Freezing one spin at a time: a lower bound for an 11-site piece of the square lattice in the Hubbard model

The sites, with one orbital each, lie on a square grid:

 1   2
 3   4   5   6
     7       8
     9  10  11

The 12 nearest-neighbour bonds are 1–2, 3–4–5–6, 9–10–11, 1–3, 2–4, 4–7, 6–8, 7–9 and 8–11. The Hamiltonian is H = −t Σ hᵢⱼ + Σ εᵢnᵢ + U Σ nᵢ↑nᵢ↓, where hᵢⱼ = Σσ (c†ᵢσ cⱼσ + h.c.) hops along a bond. Here t = 1 and U = 6, so energies are in units of t. The site energy εᵢ is −1 on site 1, and 0 elsewhere.

We bound E₀, the lowest energy of this finite lattice model with 10 electrons, from below using only 11×11 matrices.

Bounds are rounded outwards (lower ones down, upper ones up), unless marked “about”. Gaps and percentages come from the printed numbers.

The one-electron levels are −2.554, −1.874, −1.414, −1.319, −0.182, 0 (twice), 0.856, 1.414, 1.748 and 2.325, so 10 free electrons close a shell below a gap of 0.182. Minimizing the one-body part and the interaction separately gives about −14.69. From above, the best determinant found, which breaks spin symmetry with |n↑ − n↓| up to 0.89, gives −5.805 and a Lanczos vector of spin 0 over 213,444 determinants gives E₀ ≤ −7.174, a correlation energy of 1.369.

Every multiplet has a state with five electrons of each spin. Write H = H↑ + H↓, where H↑ has the up spins' one-body terms and half of the interaction. The down electrons don't move in H↑ (a Falicov–Kimball model), so its minimum is found by freezing them on five sites, raising those by 3, and filling the lowest five levels. H↓ has the same minimum. There are 462 patterns, in 185 symmetry classes, and all were bounded in interval arithmetic in <0.01 s. These are the lowest eight and the highest two. A bond is cut if just one of its ends holds a frozen electron.

frozen on | equivalent patterns | bonds cut | moving electrons there | energy ≥
{2, 3, 5, 7, 8} | 2 | 10 | 0.47 | −4.7125
{2, 3, 5, 8, 10} | 2 | 10 | 0.47 | −4.6618
{2, 3, 6, 9, 11} | 1 | 10 | 0.46 | −4.5415
{2, 3, 5, 8, 11} | 2 | 8 | 0.43 | −4.5252
{2, 3, 5, 6, 7} | 2 | 8 | 0.41 | −4.5222
{2, 3, 5, 6, 11} | 2 | 8 | 0.42 | −4.5187
{2, 5, 7, 8, 10} | 2 | 10 | 0.49 | −4.4542
{2, 3, 6, 8, 10} | 2 | 8 | 0.43 | −4.4432
{1, 2, 3, 4, 8} | 2 | 4 | 0.64 | −2.9705
{1, 2, 3, 4, 5} | 2 | 2 | 0.96 | −2.9476

With {2, 3, 5, 7, 8} frozen, the filled levels are −1.692, −1.530, −0.825, −0.596 and −0.070, and the next is 1.203. Before rounding, the filled levels add up to the table's first energy, so E₀ ≥ 2×(−4.7125) = −9.4250. That closes 70% of the distance from −14.69 to the upper bound and leaves 164% of the correlation energy.

Nothing yet makes the frozen and the moving electrons share one density, as the two spins do at Sᶻ = 0 in any multiplet. Adding Σ wᵢ(nᵢ↑ − nᵢ↓) to H↑ and subtracting it from H↓ leaves H unchanged, and keeps the halves mirror images. A moving electron now pays wᵢ and a frozen one −wᵢ. The table gives mean densities per spin and site for the pattern above, each rounded on its own, and tuned values of w, with w₁ = 0.

equivalent sites | frozen | moving | trial state | w
1 | 0 | 0.93 | 0.51 | 0
2, 3 | 1 | 0.08 | 0.49 | −0.45
4 | 0 | 0.82 | 0.46 | −0.27
5, 7 | 1 | 0.10 | 0.43 | −0.38
6, 9 | 0 | 0.80 | 0.45 | −0.35
8, 10 | 1/2 | 0.28 | 0.42 | −0.37
11 | 0 | 0.72 | 0.44 | −0.36

lowest patterns now | bonds cut | filled levels' sum ≥ | Σw over the pattern | energy ≥
{1, 4, 5, 8, 11} | 8 | −5.4825 | −1.38 | −4.1025
{1, 6, 8, 9, 10} | 6 | −5.5424 | −1.44 | −4.1024
{1, 4, 6, 7, 8} | 8 | −5.4721 | −1.37 | −4.1021
{1, 4, 5, 6, 11} | 8 | −5.4599 | −1.36 | −4.0999
{1, 4, 5, 6, 9} | 8 | −5.4483 | −1.35 | −4.0983
{5, 6, 7, 9, 11} | 6 | −5.9156 | −1.82 | −4.0956

So E₀ ≥ 2×(−4.1025) = −8.2050, and the gap shrinks by 54%, to 75% of the correlation energy. For other U and electron numbers N the same steps give:

U | N | a lowest pattern at w = 0 | bonds cut | E₀ ≥ | with tuned w | E₀ ≤ (determinant)
−4 | 10 | {1, 4, 6, 9, 11} | 12 | −29.375 | −28.756 | −27.269
0.5 | 10 | {2, 3, 5, 7, 8} | 10 | −13.962 | −13.584 | −13.411
2 | 10 | {2, 3, 5, 7, 8} | 10 | −12.196 | −11.349 | −10.275
4 | 10 | {2, 3, 5, 7, 8} | 10 | −10.547 | −9.413 | −7.207
8 | 10 | {2, 3, 5, 7, 8} | 10 | −8.635 | −7.413 | −5.022
16 | 10 | {2, 3, 5, 7, 8} | 10 | −7.017 | −5.989 | −3.870
6 | 4 | {5, 6} | 2 | −8.511 | −8.063 | −7.359
6 | 6 | {5, 6, 8} | 2 | −10.557 | −10.152 | −8.010
6 | 8 | {2, 3, 5, 6} | 6 | −11.029 | −9.812 | −7.323
6 | 12 | {2, 4, 5, 7, 8, 10} | 8 | −3.137 | −2.405 | −0.200
6 | 14 | {4, 5, 6, 8, 9, 10, 11} | 4 | 6.576 | 7.541 | 9.982
6 | 16 | {4, 5, 6, 7, 8, 9, 10, 11} | 2 | 17.960 | 18.937 | 21.032